⁹⁵Rh in the f5/2–p3/2–p1/2–g9/2 shell model with pairing and quadrupole forces, spin 1/2

⁹⁵Rh is modelled as 17 protons outside an inert ⁷⁸Ni core, in the finite basis of the orbits 0f5/2, 1p3/2, 1p1/2 and 0g9/2 at ε = 0, 1.1, 2.5 and 4 MeV. They interact only through pairing of time-reversed states, with G = 0.15 MeV (so that a J = 0 pair in one orbit gains (j + ½)G), and the force −0.03 MeV·(r₁r₂/b²)² P₂(cos θ₁₂) between distinct nucleons, for oscillator orbitals of length b. Bound E, the lowest of the 103 levels with spin I = 1/2 and either parity.

Bounds are rounded outwards (lower ones down, upper ones up). Gaps come from the printed numbers, and each set of other percentages is rounded to sum to 100%, counting any unlisted rest.

Some diagonal elements of the interaction V, in MeV:
p3/2–p3/2, J = 0, 2: −0.42, 0.07
p3/2–p1/2, J = 1, 2: 0.12, 0.02
p3/2–g9/2, J = 3…6: −0.10, 0.04, 0.09, −0.05
p1/2–p1/2, J = 0: −0.15
p1/2–g9/2, J = 4, 5: 0, 0
g9/2–g9/2, J = 0, 2, 4, 6, 8: −0.97, −0.14, −0.003, 0.11, 0.04
Between J = 0 pairs in f5/2, p3/2, p1/2, g9/2, V ≈ [−0.59, −0.40, −0.41, −0.58; −0.40, −0.42, −0.38, −0.47; −0.41, −0.38, −0.15, −0.34; −0.58, −0.47, −0.34, −0.97].

Average over all determinants of (f5/2)⁶ (p3/2)⁴ (p1/2)² (g9/2)⁵. Pair counts times means of the unrounded V are 15·(−0.0022) for f5/2–f5/2, 24·0.0060 for f5/2–p3/2, 12·0.0420 for f5/2–p1/2, 6·(−0.0095) for p3/2–p3/2, 8·0.0607 for p3/2–p1/2, 1·(−0.1500) for p1/2–p1/2 and 10·0.0078 for g9/2–g9/2, with a mean of 0 for the other 60 pairs. With Σε = 29.4, this centroid, taken without regard to spin, is 30.37.

H is the sum over 136 pairs of V + (ε₁ + ε₂)/16, whose lowest eigenvalues are at least −1.667 (J = 0⁺), −0.101 (J = 2⁺), −0.033 (J = 0⁺), −0.031 (J = 2⁺), −0.022 (J = 1⁺) and 0.005 (J = 4⁺). So E ≥ 136·(−1.667) ≥ −226.72. By Sasaki's bound one pair state holds at most (17 − 1)/2 = 8 pairs, so filling the multiplets gives E ≥ 8·(−1.667) + 40·(−0.101) + 8·(−0.033) + 40·(−0.031) + 24·(−0.022) + 16·0.005 ≥ −19.33.

Minimizing ⟨H⟩ over two-body density matrices that obey necessary conditions gives a lower bound. Coupled to good angular momentum, the matrix has 65 entries, with ⟨I²⟩ = 3/4. D, Q and G require ⟨O†O⟩ ≥ 0 for O = aa, a†a† and a†a, and T1 and T2 require ⟨O†O + OO†⟩ ≥ 0 for a†a†a† and a†a†a, in blocks labelled by the rank and parity of O. Where a row's optimum clearly violates a block not yet imposed, one is named.
conditions | blocks, largest size | E ≥ | gap | violated eigenvalue | time
D | 13, 6 | −125.55 | 8097% | G(1⁺): −20 | 30 ms
DQ | 26, 6 | 22.79 | 371% | G(1⁺): −0.77 | 50 ms
DG | 29, 9 | 28.14 | 92% | Q(0⁺): −0.10 | 80 ms
DQG | 42, 9 | 28.40 | 79% | T2(3/2⁺): −0.28 | 0.1 s
+T1 | 63, 16 | 28.51 | 73% | T2(3/2⁺): −0.035 | 0.2 s
+T2 | 88, 50 | 28.56 | 70% | – | 2 s
From above, diagonalization in the better parity sector (1,164 states, 0.3 s) gives 29.91. So 28.56 ≤ E ≤ 29.91 MeV, with the lower bound from the +T2 row, whose own certificate isn't printed. Gaps to that upper bound are shares of 1.92 MeV, the depth of V's lowest eigenvalue.

In the trial state, the DQG certificate's squares make up its gap of 1.51 MeV (G 93%, Q 7%). Of its 16 G blocks, these matter most. Listed, from unrounded values, are the lowest eigenvalue at the DQ optimum, the MeV lost if the block is dropped, its squares' value in the trial state, and the main transitions in its leading square.
block | eigenvalue | loss | value | transitions
(1⁺) | −0.77 | 0.038 | 0.45 | 72% f5/2→f5/2, 13% p3/2→f5/2, 7% p1/2→p1/2
(3⁺) | −0.73 | 0.0096 | 0.18 | 56% f5/2→f5/2, 16% p1/2→f5/2, 15% p3/2→f5/2

The orbits' occupations (uncertified), and the number of pairs in the fullest J = 0 state:
optimum | f5/2 | p3/2 | p1/2 | g9/2 | pairs
DQ | 5.72 | 3.65 | 1.48 | 6.15 | 6.27
DQG | 5.97 | 3.96 | 1.92 | 5.15 | 1.88
+T1 | 5.97 | 3.96 | 1.90 | 5.18 | 1.91
+T2 | 5.97 | 3.96 | 1.91 | 5.15 | 1.88
diagonalization | 5.98 | 3.97 | 1.01 | 6.04 | 1.81

The lowest level of each of these spins, with the same H, has these two lower bounds and upper bound:
I | DQG | +T2 | E ≤
1/2 | 28.40 | 28.56 | 29.91
3/2 | 28.43 | 28.60 | 30.29
5/2 | 28.47 | 28.66 | 29.96
7/2 | 28.52 | 28.74 | 29.87
9/2 | 28.59 | 28.86 | 29.20
11/2 | 28.67 | 28.99 | 30.15
13/2 | 28.77 | 29.15 | 29.98
These figures can't order I = 1/2, 3/2, 5/2, 7/2, 11/2 or 13/2 against I = 9/2.